Raising a lower bound with T1 and T2 operators, a few at a time: 8 electrons in 6 orbitals of propadienone with its C2–C3 bond stretched to 2.05 Å

Propadienone (C₃H₂O, SMILES C=C=C=O, with its heavy atoms numbered from the left), with its C2–C3 bond stretched from 1.27 to 2.05 Å. It lies in the xy plane. Bond lengths in Å: C3–O 1.17. We keep 8 electrons in 6 localized RHF/6-31G orbitals, and freeze the other 20. Filled in the mean field: 1 = sp(O), 2 = sp(C3), 3 = πz(C3–O), 4 = sp(C2). Empty: 5 = πz*(C3–O), 6 = p(C2).

Let a_p and b_p remove an up and a down electron from orbital p, and E_pq = a_p†a_q + b_p†b_q. Then H = Σ h_pq E_pq + ½ Σ (pq|rs) (E_pq E_rs − δ_qr E_ps) is defined by these rounded integrals, with h_pq = h_qp and (pq|rs) = (qp|rs) = (rs|pq). Any others are set to zero. That can drop small repulsion integrals, apart from their mean field, which we add to h. With that and the rounding, this H is only a model of the active space. Energies are in millihartree.
h11 = −3844, h22 = −3179, h33 = −3544, h44 = −2584, h55 = −3049, h66 = −2138, h12 = 30, h14 = −19, h16 = −28, h24 = −166, h26 = −147, h35 = 202, h46 = 122
(11|11) = 895, (11|22) = 278, (11|33) = 630, (11|44) = 170, (11|55) = 455, (11|66) = 158, (22|22) = 644, (22|33) = 368, (22|44) = 342, (22|55) = 517, (22|66) = 321, (33|33) = 629, (33|44) = 205, (33|55) = 513, (33|66) = 191, (44|44) = 658, (44|55) = 264, (44|66) = 552, (55|55) = 568, (55|66) = 247, (66|66) = 608
(13|13) = 75, (15|15) = 40, (23|23) = 21, (24|24) = 10, (25|25) = 80, (26|26) = 28, (35|35) = 143, (46|46) = 82, (56|56) = 4
(11|12) = 8, (11|16) = 22, (11|24) = −4, (11|26) = 28, (11|35) = −198, (11|46) = −9, (22|12) = −7, (22|14) = 4, (22|24) = 14, (22|26) = 74, (22|35) = 109, (22|46) = −38, (33|12) = −5, (33|16) = 11, (33|26) = 41, (33|35) = −120, (33|46) = −14, (44|16) = −8, (44|24) = 10, (44|26) = −40, (44|35) = 42, (55|12) = −10, (55|14) = 4, (55|16) = 5, (55|26) = 64, (55|35) = 26, (55|46) = −22, (66|16) = −9, (66|24) = 7, (66|26) = −49, (66|35) = 39, (66|46) = −29
(12|35) = −6, (13|15) = −52, (13|25) = 4, (15|23) = −6, (15|25) = −14, (16|35) = −7, (23|25) = 40, (23|36) = 4, (23|56) = 8, (24|46) = −18, (25|36) = 8, (25|56) = 17, (26|35) = 17, (35|46) = −6

E₀ is the lowest energy of this finite-basis H for 8 electrons with total spin 0. ⟨H⟩ is linear in the moments γ_pq = ⟨E_pq⟩ and Γ(pq|rs) = ⟨E_pq E_rs⟩ − δ_qr γ_ps, the spin-free one- and two-electron reduced density matrices (RDMs). As H is real, we can take the state to be real, with γ_pq = γ_qp and Γ(pq|rs) = Γ(rs|pq) = Γ(qp|sr). Minimizing ⟨H⟩ over all values of the moments that meet a chosen set of necessary conditions is a semidefinite program, and gives a lower bound (the variational 2-RDM method, or bootstrap).

Our operators are the excitations E_pq, the triplet excitations M_pq = √6 b_p†a_q, the singlet pairs S_pq = b_q a_p + b_p a_q, the triplet pairs T_pq = √6 a_q a_p, the hole pairs S† and T†, and c_p = √2 a_p and c†. The square roots only clear fractions. Averaging a state over all directions of its spin leaves γ and Γ unchanged, so we always do so, for trial states too. Then γ and Γ determine the averages of our operators' products, through ⟨a_p†a_q⟩ = γ_pq/2, ⟨a_p†b_r†b_s a_q⟩ = [2Γ(pq|rs) + Γ(ps|rq)]/6 and ⟨a_p†a_r†a_s a_q⟩ = [Γ(pq|rs) − Γ(ps|rq)]/6, and the same with a and b exchanged.

The N-representability conditions that we impose are:
- Sum rules, two for the number of electrons and one for the total spin: Σ γ_pp = 8, Σ_r Γ(pq|rr) = 7γ_pq and Σ_r Γ(pr|rq) = −2γ_pq.
- The square O†O has ⟨O†O⟩ ≥ 0 for every real combination O of the operators in a chosen basis, so that their moment matrix ⟨A†B⟩ is positive semidefinite. It has a block for each type of operator, and the constant 1 counts as type E. Complete blocks give the P (S, T), Q (S†, T†) and G (E, M) conditions.

For a cubic operator O, the three-body terms cancel in the anticommutator {O†, O} = O†O + OO†, which we take as its square. So ⟨{O†, O}⟩ ≥ 0 is one more condition on the same moments (Erdahl). Cubic operators in the basis get blocks of their own, with entries ⟨{A†, B}⟩. The blocks Ec and Ma hold the products E_pq c_r (spin 1/2) and M_pq a_r (spin 3/2), and if complete they give the T2 condition. Sc and Ta hold S_pq c_r (spin 1/2) and T_pq a_r (spin 3/2), and give T1. Not all are independent, as S_pq c_r + S_qr c_p + S_rp c_q = 0. As in the T2′ condition, block Ec can also take linear operators L′ and L″, through ⟨(O + L′)†(O + L′) + (O + L″)(O + L″)†⟩ ≥ 0. We still write this as ⟨{O†, O}⟩, counting L′ and L″ among O's terms and marking them, as in c1′ and c1″.

This H is small enough to diagonalize, so we do that first. To make a trial state, we take the main kets of the exact lowest state, and optimize and round their amplitudes. This trial state, which we don't normalize, gives an upper bound. In its kets, pq creates the singlet pair a_p†b_q† + a_q†b_p†, and pp creates a_p†b_p†.
ψ = 1000|11 22 33 44⟩ − 144|11 22 33 66⟩ − 143|11 22 44 55⟩ − 90|11 33 44 55⟩ + 32|11 22 35 44⟩ − 30|11 24 33 66⟩ − 22|11 33 44 66⟩ + 21|11 22 55 66⟩ − 17|22 33 44 55⟩ − 16|11 24 33 55⟩ + 14|11 23 44 56⟩ − 13|11 22 33 46⟩ − 13|12 33 44 55⟩ + 12|11 33 55 66⟩ − 6|11 26 35 44⟩ − 5|11 22 34 56⟩ − 5|11 22 35 66⟩ + 5|11 24 55 66⟩ + 5|11 26 44 55⟩ + 5|11 44 55 66⟩ + 4|11 22 35 46⟩ − 4|11 35 44 66⟩ + 4|16 22 35 44⟩ − 3|11 24 35 66⟩ − 3|11 26 33 55⟩ + 3|11 33 46 55⟩ − 2|11 22 33 55⟩ + 2|12 33 55 66⟩ − 2|14 22 33 66⟩ − 2|16 22 44 55⟩ + 2|22 33 55 66⟩
Its energy is U ≈ −15758.419, and its correlation energy, counted from its first ket, is 42. The orbitals hold 2.00, 1.98, 1.96, 1.96, 0.06 and 0.05 electrons, each rounded separately. By the gap we mean U minus the lower bound, and by a gain or loss a rise or fall of the lower bound. We also use E₀ to judge our progress and decide when to stop.

We start with every linear and quadratic operator in the basis. The bound is then −15760.246.

At each step we look for single operators or small groups that would rule out the current minimizer, and shortlist them, mainly by cheap estimates that use ψ. We try each candidate by solving again, and keep the one that raises the bound most per operator. Those that we show or work through are picked afterwards: the winner, and a sample that favours large gains and violations. Choices are made before rounding, and ties or very near ties are broken arbitrarily. Gains, losses and computed bounds follow from the rounded gaps, so a very small gain or loss shows as zero. Moments, matrix entries, weights and other diagnostics are each rounded from unrounded values, so they can disagree in the last digits, or show as zero when small. Numbers are computed in floating point unless they are called proved. Proved bounds are rounded outwards, and the windows between them come from the printed numbers, as do percentages. By the minimizer we mean the optimal moments, taken near their analytic centre if they aren't unique.

The dual solution is a certificate: it writes ⟨H⟩ as the bound plus nonnegative terms, such as weighted squares. A term's slack is its value in ψ, so the slacks add up to the gap and show where the bound, or ψ, falls short. In a tight certificate, an operator's square can therefore have a large weight only if the operator nearly annihilates ψ. A certificate's split into squares isn't unique, so squares that we quote in different places can come from different splits.

Step 1. The gap is 1.827. We try 12 candidates, and show 6.
Slack in each block or other part of the certificate, leaving out any that rounds to zero: E 0.88, M 0.22, S 0.28, S† 0.28, T† 0.17.
Terms with most slack, taking at most one from each block: the square of E66 + 0.99 E44 − 0.72 E26 − 1.5 + … with weight 101 has 0.43; the square of S66 + 0.33 S55 + 0.15 S44 − 0.14 S26 + … with weight 46 has 0.16.
(a) The minimizer has γ55 = 0.066 (0.061 in ψ) and γ66 = 0.053 (0.047 in ψ). For A = S55c2, B = S66c2, C = S33c2 and D = S44c2,
⟨{A†, A}⟩ = 8 − 4γ22 − 8γ55 + 4Γ(22|55) + 4Γ(55|55) = 0.162
⟨{A†, B}⟩ = 4Γ(56|56) = 0.025, ⟨{B†, B}⟩ = 8 − 4γ22 − 8γ66 + 4Γ(22|66) + 4Γ(66|66) = 0.196
⟨{A†, C}⟩ = 4Γ(35|35) = −1.127, ⟨{B†, C}⟩ = 4Γ(36|36) = 0.06, ⟨{C†, C}⟩ = 8 − 4γ22 − 8γ33 + 4Γ(22|33) + 4Γ(33|33) = 7.73
⟨{A†, D}⟩ = 4Γ(45|45) = 0.00, ⟨{B†, D}⟩ = 4Γ(46|46) = −1.13, ⟨{C†, D}⟩ = 4Γ(34|34) = −0.01, ⟨{D†, D}⟩ = 8 − 4γ22 − 8γ44 + 4Γ(22|44) + 4Γ(44|44) = 7.75
So O = A − 0.6B + 0.15C − 0.1D has ⟨{O†, O}⟩ = −0.030, against 0.017 in ψ.
Adding S33c2, S44c2, S55c2 and S66c2 gains 0.284.
(b) The minimizer has Γ(55|66) = 0.04 (0.00 in ψ) and Γ(25|56) = −0.004 (0.001 in ψ; coefficient 34 in ⟨H⟩, counting every term with this moment). For A = M55a6 and B = M62a6,
⟨{A†, A}⟩ = 3γ55 − 3Γ(55|55) − Γ(55|66) − 2Γ(56|65) = 0.009
⟨{A†, B}⟩ = −2Γ(25|56) − Γ(26|55) = 0.018, ⟨{B†, B}⟩ = 3γ66 − Γ(22|66) − 2Γ(26|62) − 3Γ(66|66) = 0.009
So O = A − B has ⟨{O†, O}⟩ = −0.018, against 0.0052 in ψ.
Adding M55a6 and M62a6 gains 0.083, though neither helps alone.
Gains from other candidates: M22a6, M52a5, M55a6 and M62a6 → 0.120; M22a6, M55a6 and M62a6 → 0.102; S25c3, S45c3 and S56c3 → 0.125; S26c4, S44c2 and S66c4 → 0.151.
We keep S33c2, S44c2, S55c2 and S66c2. To see why S66c2 and S44c2 go together, note that S66c2|11 22 33 66⟩ = S44c2|11 22 33 44⟩. These kets have amplitudes −144 and 1000 in ψ, so they cancel in S66c2 + 0.14 S44c2. Its square averages to 0.070 in ψ, against 0.23 for S66c2 alone. The new certificate has S44c2 in the square of S55c2 − 0.45 S66c2 + 0.15 S33c2 − 0.06 S44c2, with weight 19.

Step 2. The gap is 1.543. We try 31 candidates, and show 4.
Gains from some candidates: M55a6 and M62a6 → 0.043; S11c2 → 0.056; S22c6 → 0.005; S25c3 and S56c3 → 0.084.
A larger group can help where its members can't. So when progress is slow, we may also add many of a block's operators at once, and repeatedly drop those that the certificate needs least. Of the groups along the way that are small enough for one step (never over 14) and keep over 15% of the gain that the pruning starts with, we take the one that gains most per operator. Blocks that are hardly violated or lack fewer than four operators are left out. A dash means that the operators added gain too little to be worth pruning, or that pruning left no such group. In blocks Ec, Ma and Sc the pruning starts from only 64 of the missing operators.
block | lowest eigenvalue if complete | missing operators | gain from all | group left by pruning | its gain | per operator
Ec | −0.026 | 228 | 1.482 | – | – | –
Ma | −0.018 | 90 | 1.174 | M23a5, M24a6, M25a6, M33a6, M34a5, M35a6, M43a5, M44a6, M52a3, M52a6, M54a6, M55a6, M62a4, M64a6 | 0.362 | 0.026
Sc | −0.015 | 86 | 0.964 | S11c2, S11c3, S22c3, S22c4, S24c3, S55c3, S55c4, S56c2, S66c4 | 0.148 | 0.016
We keep S11c2, which takes three electrons from sp(O) and sp(C3).

Step 3. The gap is 1.487. We try 31 candidates, and show 11.
(a) The minimizer has Γ(26|33) = −0.021 (−0.003 in ψ; coefficient 82 in ⟨H⟩) and Γ(26|55) = −0.009 (−0.004 in ψ; coefficient 128 in ⟨H⟩). For A = S25c3 and B = S56c3,
⟨{A†, A}⟩ = 4 − 2γ22 − 2γ33 − 2γ55 + Γ(22|33) + 2Γ(22|55) + 2Γ(25|52) + Γ(33|55) = 0.005
⟨{A†, B}⟩ = −2γ26 + 2Γ(25|56) + Γ(26|33) + 2Γ(26|55) = −0.0168, ⟨{B†, B}⟩ = 4 − 2γ33 − 2γ55 − 2γ66 + Γ(33|55) + Γ(33|66) + 2Γ(55|66) + 2Γ(56|65) = 0.022
So O = A + 0.6B has ⟨{O†, O}⟩ = −0.0072, against 0.0043 in ψ.
Adding S25c3 and S56c3 gains 0.094, and separately they gain 0.008 and 0.004.
(b) The minimizer has γ26 = −0.014 (−0.003 in ψ; coefficient −294 in ⟨H⟩) and γ66 = 0.053 (0.047 in ψ). For A = S66c4, B = S26c4 and C = S44c2,
⟨{A†, A}⟩ = 8 − 4γ44 − 8γ66 + 4Γ(44|66) + 4Γ(66|66) = 0.013
⟨{A†, B}⟩ = −4γ26 + 2Γ(26|44) + 4Γ(26|66) = 0.0143, ⟨{B†, B}⟩ = 4 − 2γ22 − 2γ44 − 2γ66 + Γ(22|44) + 2Γ(22|66) + 2Γ(26|62) + Γ(44|66) = 0.013
⟨{A†, C}⟩ = −4Γ(26|46) = −0.22, ⟨{B†, C}⟩ = 2γ46 − 2Γ(22|46) − 2Γ(24|62) − 2Γ(44|46) = 0.04, ⟨{C†, C}⟩ = 8 − 4γ22 − 8γ44 + 4Γ(22|44) + 4Γ(44|44) = 7.73
So O = A − 0.8B + 0.03C has ⟨{O†, O}⟩ = −0.010, against 0.0080 in ψ.
Adding S26c4 and S66c4 gains 0.069, and separately they gain 0.000 and 0.003.
(c) The minimizer has Γ(55|66) = 0.036 (0.004 in ψ) and Γ(25|56) = −0.0024 (0.0006 in ψ; coefficient 34 in ⟨H⟩). For A = M55a6 and B = M62a6,
⟨{A†, A}⟩ = 3γ55 − 3Γ(55|55) − Γ(55|66) − 2Γ(56|65) = 0.008
⟨{A†, B}⟩ = −2Γ(25|56) − Γ(26|55) = 0.0138, ⟨{B†, B}⟩ = 3γ66 − Γ(22|66) − 2Γ(26|62) − 3Γ(66|66) = 0.009
So O = A − B has ⟨{O†, O}⟩ = −0.011, against 0.0052 in ψ.
Adding M55a6 and M62a6 gains 0.045, though neither helps alone.
Gains from other candidates: S22c1 → 0.020; S22c6 → 0.005; S34c5 → 0.018; S36c5 → 0.008; S45c3 → 0.005; S55c4 → 0.009; S56c3 → 0.004; S66c4 → 0.003.
We keep S25c3 and S56c3. Since S56c3 takes an electron from the nearly empty p(C2), and its adjoint puts an electron into the nearly full πz(C3–O), both nearly annihilate ψ, and its square averages to only 0.0079 there. The new certificate has S56c3 in the square of S25c3 + 0.64 S55c2 + 0.51 S56c3 − 0.16 S66c2 + …, with weight 14, and its cross terms with S56c3 supply 29 of the coefficient 128 of Γ(26|55) in ⟨H⟩.

In tables, O combines the new operators, and perhaps some already in the basis, so that its square has a negative average at the minimizer.

Step 4. The gap is 1.393. We try 47 candidates, and show 7.
The minimizer has Γ(55|66) = 0.034 (0.004 in ψ). For A = M54a6, B = M65a6, C = M53a5 and D = M52a6,
⟨{A†, A}⟩ = 3γ55 − 2Γ(44|55) + Γ(44|66) − Γ(45|54) − Γ(46|64) − 2Γ(55|66) − Γ(56|65) = 0.0033
⟨{A†, B}⟩ = −3Γ(45|65) = −0.0028, ⟨{B†, B}⟩ = 3γ66 − Γ(55|66) − 2Γ(56|65) − 3Γ(66|66) = 0.0019
⟨{A†, C}⟩ = Γ(34|56) − Γ(36|54) = 0.0014, ⟨{B†, C}⟩ = Γ(35|66) + 2Γ(36|65) = 0.0018, ⟨{C†, C}⟩ = 3γ55 − Γ(33|55) − 2Γ(35|53) − 3Γ(55|55) = 0.013
⟨{A†, D}⟩ = −2Γ(24|55) + Γ(24|66) − Γ(25|54) − Γ(26|64) = 0.0179, ⟨{B†, D}⟩ = −3Γ(25|65) = 0.004, ⟨{C†, D}⟩ = Γ(23|65) − Γ(25|63) = −0.006, ⟨{D†, D}⟩ = 3γ55 − 2Γ(22|55) + Γ(22|66) − Γ(25|52) − Γ(26|62) − 2Γ(55|66) − Γ(56|65) = 0.133
So O = A + 0.9B − 0.3C − 0.2D has ⟨{O†, O}⟩ = −0.0048, against 0.0076 in ψ.
Adding M52a6, M53a5, M54a6 and M65a6 gains 0.003.
Other candidates:
add | O | ⟨{O†, O}⟩ | in ψ | gain
M23a5, M32a3, M33a4, M34a5 | M32a3 + 0.8 M33a4 − 0.3 M23a5 − 0.1 M34a5 | −0.0089 | 0.0027 | 0.036
S15c3 | S25c3 + 0.5 S56c3 − 0.14 S15c3 + 0.11 S66c2 + 0.02 S44c2 | −0.00063 | 0.0032 | 0.012
S22c1 | S55c2 − 0.41 S66c2 + 0.15 S33c2 − 0.06 S44c2 + 0.02 S11c2 + 0.01 S22c1 | −0.0012 | 0.0074 | 0.029
S26c4, S33c4, S55c4, S66c4 | S66c4 − 0.7 S26c4 − 0.2 S55c4 − 0.03 S33c4 + 0.03 S44c2 | −0.010 | 0.0072 | 0.132
S26c4, S66c4 | S66c4 − 0.8 S26c4 + 0.03 S44c2 | −0.0045 | 0.0080 | 0.038
S55c4 | S25c3 + 0.6 S56c3 + 0.11 S66c2 − 0.07 S55c4 + 0.02 S44c2 | −0.00093 | 0.0048 | 0.017
We keep S26c4, S33c4, S55c4 and S66c4. The new certificate has S33c4 in the square of S66c4 − 0.59 S55c2 − 0.59 S26c4 − 0.03 S33c4 + …, with weight 18, and its cross terms with S33c4 supply 2.5 of the coefficient 8 of Γ(23|63) in ⟨H⟩.

Step 5. The gap is 1.261. We try 30 candidates, and show 6.
Slack by part: E 0.49, M 0.13, S 0.07, S† 0.20, T† 0.14, Sc 0.23.
The minimizer has γ66 = 0.051 (0.047 in ψ). For A = S66c4, B = S66c2, C = S44c2 and D = S22c4,
⟨{A†, A}⟩ = 8 − 4γ44 − 8γ66 + 4Γ(44|66) + 4Γ(66|66) = 0.0126
⟨{A†, B}⟩ = −4γ24 + 4Γ(24|66) = 0.0294, ⟨{B†, B}⟩ = 8 − 4γ22 − 8γ66 + 4Γ(22|66) + 4Γ(66|66) = 0.226
⟨{A†, C}⟩ = −4Γ(26|46) = −0.213, ⟨{B†, C}⟩ = 4Γ(46|46) = −1.13, ⟨{C†, C}⟩ = 8 − 4γ22 − 8γ44 + 4Γ(22|44) + 4Γ(44|44) = 7.73
⟨{A†, D}⟩ = 4Γ(26|26) = −0.256, ⟨{B†, D}⟩ = −4Γ(26|46) = −0.21, ⟨{C†, D}⟩ = 4γ24 − 4Γ(22|24) − 4Γ(24|44) = −0.01, ⟨{D†, D}⟩ = 8 − 8γ22 − 4γ44 + 4Γ(22|22) + 4Γ(22|44) = 7.73
So O = A + 0.2B + 0.05C + 0.04D has ⟨{O†, O}⟩ = −0.0027, against 0.0021 in ψ.
Adding S22c4 gains 0.196.
Gains from other candidates: S23c5 → 0.010; S35c1 → 0.002; S35c4 → 0.023; S35c6 → 0.008; S46c2 → 0.015.
We keep S22c4, which takes three electrons from sp(C3) and sp(C2).

Step 6. The gap is 1.065. We try 30 candidates, and show 11.
Terms with most slack: the square of E25 − 0.35 E23 + 0.28 E45 + 0.24 E32 + … with weight 77 has 0.13; the square of T25† − 0.68 T15† + 0.26 T36† + 0.17 T45† + … with weight 36 has 0.09; the square of S66c4 + 0.43 S55c2 − 0.35 S26c4 − 0.24 S56c3 + … with weight 47 has 0.09.
(a) The minimizer has Γ(55|66) = 0.032 (0.004 in ψ). For A = M65a6 and B = M54a6,
⟨{A†, A}⟩ = 3γ66 − Γ(55|66) − 2Γ(56|65) − 3Γ(66|66) = 0.0013
⟨{A†, B}⟩ = −3Γ(45|65) = −0.0031, ⟨{B†, B}⟩ = 3γ55 − 2Γ(44|55) + Γ(44|66) − Γ(45|54) − Γ(46|64) − 2Γ(55|66) − Γ(56|65) = 0.0032
So O = A + 0.7B has ⟨{O†, O}⟩ = −0.0015, against 0.0068 in ψ.
Adding M54a6 and M65a6 gains 0.002, though neither helps alone.
(b) The minimizer has γ66 = 0.0503 (0.0469 in ψ) and Γ(24|44) = 0.0068 (0.0046 in ψ; coefficient 20 in ⟨H⟩). For A = S44c6, B = S24c6, C = S66c4 and D = S35c4,
⟨{A†, A}⟩ = 8 − 8γ44 − 4γ66 + 4Γ(44|44) + 4Γ(44|66) = 0.0077
⟨{A†, B}⟩ = −4γ24 + 4Γ(24|44) + 2Γ(24|66) = 0.0101, ⟨{B†, B}⟩ = 4 − 2γ22 − 2γ44 − 2γ66 + 2Γ(22|44) + Γ(22|66) + 2Γ(24|42) + Γ(44|66) = 0.0114
⟨{A†, C}⟩ = 4γ46 − 4Γ(44|46) − 4Γ(46|66) = 0.0019, ⟨{B†, C}⟩ = 2γ26 − 2Γ(24|46) − 2Γ(26|44) − 2Γ(26|66) = −0.0042, ⟨{C†, C}⟩ = 8 − 4γ44 − 8γ66 + 4Γ(44|66) + 4Γ(66|66) = 0.015
⟨{A†, D}⟩ = −2Γ(34|56) − 2Γ(36|54) = −0.003, ⟨{B†, D}⟩ = −Γ(23|65) − Γ(25|63) = 0.005, ⟨{C†, D}⟩ = 4Γ(36|56) = 0.010, ⟨{D†, D}⟩ = 4 − 2γ33 − 2γ44 − 2γ55 + Γ(33|44) + 2Γ(33|55) + 2Γ(35|53) + Γ(44|55) = 0.05
So O = A − 0.9B − 0.4C + 0.2D has ⟨{O†, O}⟩ = −0.0060, against 0.0072 in ψ.
Adding S24c6, S35c4 and S44c6 gains 0.127, and separately they gain 0.021, 0.026 and 0.032.
Gains from other candidates: S12c4 → 0.005; S22c1 → 0.025; S22c6 → 0.033; S24c6 → 0.021; S35c4 → 0.026; S35c6 → 0.008; S44c6 → 0.032; S45c3 → 0.017; S46c2 → 0.021.
We keep S24c6, S35c4 and S44c6. Since S35c4 takes an electron from the nearly empty πz*(C3–O), and its adjoint puts an electron into the nearly full πz(C3–O), both nearly annihilate ψ, and its square averages to only 0.046 there. The new certificate has S35c4 in the square of S26c4 − 0.55 S55c2 − 0.45 S66c4 + 0.4 S24c6 + 0.17 S35c4 + …, with weight 21, and its cross terms with S35c4 supply 12 of the coefficient 16 of Γ(23|65) in ⟨H⟩.

Step 7. The gap is 0.938. We try 30 candidates, and show 5.
Slack by part: E 0.31, M 0.14, S† 0.13, T† 0.11, Sc 0.25.
add | O | ⟨{O†, O}⟩ | in ψ | gain
M32a3, M32a5, M33a4 | M32a3 + 0.4 M33a4 + 0.2 M32a5 | −0.0025 | 0.0018 | 0.027
M33a5, M65a6 | M65a6 + 0.7 M33a5 | −0.0025 | 0.0016 | 0.005
S22c1 | (no short one found with round coefficients and a sizeable violation) | – | – | 0.032
S22c6, S35c6, S55c6 | S24c6 − 0.6 S44c6 − 0.2 S35c6 + 0.2 S66c4 − 0.1 S22c6 − 0.03 S55c6 | −0.0012 | 0.0024 | 0.083
S55c6 | S24c6 − 0.94 S44c6 + 0.3 S66c4 − 0.1 S35c4 − 0.04 S55c4 − 0.02 S55c6 | −0.00088 | 0.0042 | 0.020
We keep S22c1, which takes three electrons from sp(O) and sp(C3).

Step 8. The gap is 0.906. We try 30 candidates, and show 3.
add | O | ⟨{O†, O}⟩ | in ψ | gain
M33a5, M65a6 | M65a6 + 0.6 M33a5 | −0.0018 | 0.0015 | 0.003
S22c6, S35c6, S55c6 | S24c6 − 0.6 S44c6 − 0.2 S35c6 + 0.2 S66c4 − 0.1 S22c6 − 0.03 S55c6 | −0.0011 | 0.0024 | 0.085
S55c6 | S24c6 − 0.95 S44c6 + 0.3 S66c4 − 0.1 S35c4 − 0.04 S55c4 − 0.02 S55c6 | −0.00082 | 0.0043 | 0.020
We keep S22c6, S35c6 and S55c6.

Step 9. The gap is 0.821. We try 35 candidates, and show 5.
Gains from some candidates: M23a5, M33a6, M34a5, M52a3 and M53a6 → 0.081; M23a5, M33a6 and M52a3 → 0.003; S14c2 → 0.003; S34c5 → 0.010; S45c3 → 0.010.
We again add many operators at once and prune them. In blocks Ec, Ma and Sc the pruning starts from only 64 of the missing operators.
block | lowest eigenvalue if complete | missing operators | gain from all | group left by pruning | its gain | per operator
Ec | −0.019 | 228 | 0.765 | E23c6, E26c3, E33c5, E35c3, E35c5, E46c3, E64c3, c3″ | 0.080 | 0.010
Ma | −0.011 | 90 | 0.566 | M21a5, M22a5, M23a6, M25a6, M32a4, M32a6, M43a6, M44a5, M52a6, M54a6, M63a4, M63a6 | 0.224 | 0.019
Sc | −0.0090 | 71 | 0.242 | – | – | –
We keep M21a5, M22a5, M23a6, M25a6, M32a4, M32a6, M43a6, M44a5, M52a6, M54a6, M63a4 and M63a6.

Step 10. The gap is 0.597. We try 37 candidates, and show 8.
Terms with most slack: the square of M22a5 + 0.84 M54a6 + 0.75 M44a5 + 0.57 M23a6 + … with weight 25 has 0.09; the square of E35 + 0.31 E12 + 0.25 E26 − 0.91 + … with weight 147 has 0.08; the square of S26c4 − 0.95 S55c2 − 0.91 S66c4 + 0.38 S24c6 + … with weight 17 has 0.05.
(a) The minimizer has Γ(55|66) = 0.016 (0.004 in ψ). For A = M65a6, B = M22a5, C = M44a5 and D = M63a6,
⟨{A†, A}⟩ = 3γ66 − Γ(55|66) − 2Γ(56|65) − 3Γ(66|66) = 0.00083
⟨{A†, B}⟩ = Γ(22|66) + 2Γ(26|62) = 0.0026, ⟨{B†, B}⟩ = 3γ22 − 3Γ(22|22) − Γ(22|55) − 2Γ(25|52) = 0.0146
⟨{A†, C}⟩ = Γ(44|66) + 2Γ(46|64) = 0.0014, ⟨{B†, C}⟩ = −Γ(22|44) − 2Γ(24|42) = −0.0063, ⟨{C†, C}⟩ = 3γ44 − 3Γ(44|44) − Γ(44|55) − 2Γ(45|54) = 0.0109
⟨{A†, D}⟩ = −Γ(35|66) − 2Γ(36|65) = −0.0021, ⟨{B†, D}⟩ = 0, ⟨{C†, D}⟩ = 0, ⟨{D†, D}⟩ = 3γ66 − Γ(33|66) − 2Γ(36|63) − 3Γ(66|66) = 0.011
So O = A − 0.3B − 0.3C + 0.2D has ⟨{O†, O}⟩ = −0.00081, against 0.0012 in ψ.
Adding M65a6 gains 0.010.
(b) The minimizer has Γ(55|66) = 0.016 (0.004 in ψ) and Γ(33|66) = 0.085 (0.090 in ψ). For A = M65a6, B = M33a5 and C = M63a6,
⟨{A†, A}⟩ = 3γ66 − Γ(55|66) − 2Γ(56|65) − 3Γ(66|66) = 0.0008
⟨{A†, B}⟩ = Γ(33|66) + 2Γ(36|63) = −0.0034, ⟨{B†, B}⟩ = 3γ33 − 3Γ(33|33) − Γ(33|55) − 2Γ(35|53) = 0.0040
⟨{A†, C}⟩ = −Γ(35|66) − 2Γ(36|65) = −0.0021, ⟨{B†, C}⟩ = −Γ(35|66) − 2Γ(36|65) = −0.0021, ⟨{C†, C}⟩ = 3γ66 − Γ(33|66) − 2Γ(36|63) − 3Γ(66|66) = 0.011
So O = A + 0.7B + 0.3C has ⟨{O†, O}⟩ = −0.0032, against 0.0022 in ψ.
Adding M33a5 and M65a6 gains 0.015, and separately they gain 0.013 and 0.010.
Gains from other candidates: M22a3 → 0.005; M33a5 → 0.013; S12c4 → 0.004; S14c2 → 0.005; S16c4 → 0.009; S33c6, S35c1 and S35c2 → 0.012.
We keep M33a5, which takes two electrons from πz(C3–O) and πz*(C3–O) and puts one into πz(C3–O). The new certificate has M33a5 in the square of M33a5 + 0.56 M22a5 + 0.56 M44a5 − 0.06 M23a6 + …, with weight 19, and its cross terms with M33a5 supply 4.5 of the coefficient 16 of Γ(23|56) in ⟨H⟩.

Step 11. The gap is 0.584. We try 39 candidates, and show 2.
Slack by part: E 0.14, M 0.07, S† 0.13, T† 0.05, Ma 0.10, Sc 0.09.
add | O | ⟨{O†, O}⟩ | in ψ | gain
M45a6 | M33a5 + 0.7 M22a5 + 0.7 M44a5 − 0.1 M21a5 + 0.01 M45a6 | −0.00041 | 0.00021 | 0.018
M65a6 | M65a6 + 0.5 M33a5 + 0.1 M63a6 − 0.05 M43a6 − 0.03 M52a6 + 0.01 M63a4 | −0.00010 | 0.0014 | 0.002
We keep M45a6, which takes two electrons from πz*(C3–O) and p(C2) and puts one into sp(C2).

Step 12. The gap is 0.566. We try 39 candidates, and show 4.
add | O | ⟨{O†, O}⟩ | in ψ | gain
M43a4 | (no short one found with round coefficients and a sizeable violation) | – | – | 0.016
M62a5 | M33a5 + 0.7 M22a5 + 0.7 M44a5 − 0.1 M21a5 − 0.05 M62a5 + 0.01 M45a6 | −0.00015 | 0.00022 | 0.008
M62a5, M64a5, M65a6 | M65a6 − 0.4 M63a6 + 0.3 M33a5 − 0.14 M62a5 + 0.1 M64a5 + 0.03 M45a6 | −0.0020 | 0.0020 | 0.025
M62a5, M65a6 | M65a6 + 0.4 M33a5 − 0.07 M62a5 + 0.01 M45a6 | −0.00064 | 0.00066 | 0.015
We keep M43a4, which takes two electrons from πz(C3–O) and sp(C2) and puts one into sp(C2).

Step 13. The gap is 0.550. We try 39 candidates, and show 3.
add | O | ⟨{O†, O}⟩ | in ψ | gain
M13a6 | (no short one found with round coefficients and a sizeable violation) | – | – | 0.010
M22a4, M24a6, M42a4 | M42a4 + 0.8 M22a4 + 0.4 M24a6 | −0.0012 | 0.0014 | 0.002
M65a6 | M65a6 + 0.4 M33a5 + 0.1 M63a6 + 0.014 M45a6 | −0.00038 | 0.00043 | 0.006
We keep M13a6, which takes two electrons from πz(C3–O) and p(C2) and puts one into sp(O).

Steps 14 to 24, showing only what we keep:
step | gap | add | O | ⟨{O†, O}⟩ | in ψ | gain
14 | 0.540 | M11a5 | M33a5 + 0.7 M11a5 + 0.7 M22a5 + 0.7 M44a5 − 0.03 M13a6 + 0.01 M45a6 | −0.00026 | 0.00023 | 0.010
15 | 0.530 | S16c4 | (no short one found with round coefficients and a sizeable violation) | – | – | 0.015
16 | 0.515 | M62a5 | M33a5 + 0.7 M22a5 + 0.7 M44a5 − 0.1 M21a5 − 0.04 M62a5 + 0.01 M45a6 | −0.000068 | 0.00016 | 0.009
17 | 0.506 | M61a3 | (no short one found with round coefficients and a sizeable violation) | – | – | 0.009
18 | 0.497 | M52a4 | (no short one found with round coefficients and a sizeable violation) | – | – | 0.008
19 | 0.489 | M24a5 | (no short one found with round coefficients and a sizeable violation) | – | – | 0.008
20 | 0.481 | M42a5 | (no short one found with round coefficients and a sizeable violation) | – | – | 0.015
21 | 0.466 | M51a2 | (no short one found with round coefficients and a sizeable violation) | – | – | 0.009
22 | 0.457 | M62a3 | (no short one found with round coefficients and a sizeable violation) | – | – | 0.007
23 | 0.450 | M64a5 | (no short one found with round coefficients and a sizeable violation) | – | – | 0.008
24 | 0.442 | S44c1 | (no short one found with round coefficients and a sizeable violation) | – | – | 0.007

At steps 1, 6, 10 and 24 we also tried adding many operators at once and pruning them, but got no better small group. With 46 operators added, the bound is −15758.854 and the gap is 0.435. We stop here, after trying two more steps and undoing them, because they gain little per operator. The first one's best candidate, M42a3, would gain only 0.006. Adding many operators at once and pruning them gives no better small group.

Gains from completing one block: Ec → 0.380; Ma → 0.187; Sc → 0.027; Ta → 0.000.
Completing every cubic block would leave a gap of 0.052.

Call an orbital full if it holds over 1.5 electrons in ψ, empty if under 0.5, and otherwise half-full. This is what the bound loses when a whole class of operators is taken out of the basis, leaving aside the constant and any linear operators:
block | takes electrons from | puts them into | operators | loss
Ma | empty, full | full | 11 | 0.308
Ma | empty, empty | full | 2 | 0.110
Ma | full, full | full | 2 | 0.041
Ma | full, full | empty | 5 | 0.121
Ma | empty, full | empty | 5 | 0.165
Sc | full, full, full | – | 7 | 0.414
Sc | empty, full, full | – | 7 | 0.495
Sc | empty, empty, full | – | 6 | 0.698
Sc | empty, empty, empty | – | 1 | 0.026

A cheaper search takes the candidate with the highest score per operator at each step, without trying the others. Let −v be the lowest eigenvalue that the candidate's block would have at the minimizer, and s the average in ψ of that eigenvector's square. To offset the factors √6, we divide the violations in blocks Ma and Ta by 1.5 before comparing them. From the same start, each score picks up to 15 operators, and stops sooner if it finds no candidate that fits. These are its picks, and the gap after each:
By the violation v: S33c2, S44c2, S55c2 and S66c2 → 1.543; S25c3 and S56c3 → 1.459; S11c2 → 1.393; S26c4, S33c4, S55c4 and S66c4 → 1.261; S22c4 → 1.065; S35c4 → 1.039; S46c2 → 1.006; S44c6 → 0.938.
By the relative violation v/(v + s): M55a6 and M62a6 → 1.744; M35a6 → 1.731; M34a5 → 1.716; M44a6 → 1.673; M62a4 → 1.641; M33a4 → 1.596; M24a6 → 1.591; M64a6 → 1.578; M53a4 → 1.563; M54a5 → 1.552; M42a4 → 1.539; M42a6 → 1.529; M32a5 → 1.503; M52a3 → 1.437.
By their product v²/(v + s): S33c2, S44c2, S55c2 and S66c2 → 1.543; S25c3 and S56c3 → 1.459; S26c4, S35c4, S55c4 and S66c4 → 1.352; S22c4 → 1.100; S24c6 and S44c6 → 1.017; S11c2 → 0.967; S33c4 → 0.938.
The search above left 0.938 after 15 operators.

The sum-of-squares certificate for the conditions that we chose, rounded to rational numbers and verified in exact arithmetic, proves E₀ ≥ −15758.854. These are some of its main squares:
weight | operator | slack
130 | S44† + 0.31 S24† + 0.14 S66† − 0.11 S26† + … | 0.006
124 | S33† − 0.49 S35† + 0.13 S55† − 0.09 S24† + … | 0.013
65 | S66c4 + 0.4 S24c6 + 0.28 S55c2 − 0.23 S56c3 + … | 0.039
58 | M22a5 + 0.72 M44a5 + 0.39 M32a6 + 0.39 M54a6 + … | 0.051
38 | M33a5 + 0.6 M11a5 + 0.56 M44a5 − 0.2 M23a6 + … | 0.017
20 | S26c4 + 0.93 S24c6 − 0.65 S55c2 − 0.37 S44c6 + … | 0.059
Note that S33†|11 22 44 55⟩ = S55†|11 22 33 44⟩. These kets have amplitudes −143 and 1000 in ψ, so they cancel in S33† + 0.14 S55†. Its square averages to 0.00030 in ψ, against 0.080 for S33† alone.

With the trial state, we have proved −15758.854 ≤ E₀ ≤ −15758.418, a window of 0.436, or 1.0% of ψ's correlation energy. Our earlier diagonalization gave E₀ ≈ −15758.456, so the lower bound is off by 0.398 and the upper by 0.038.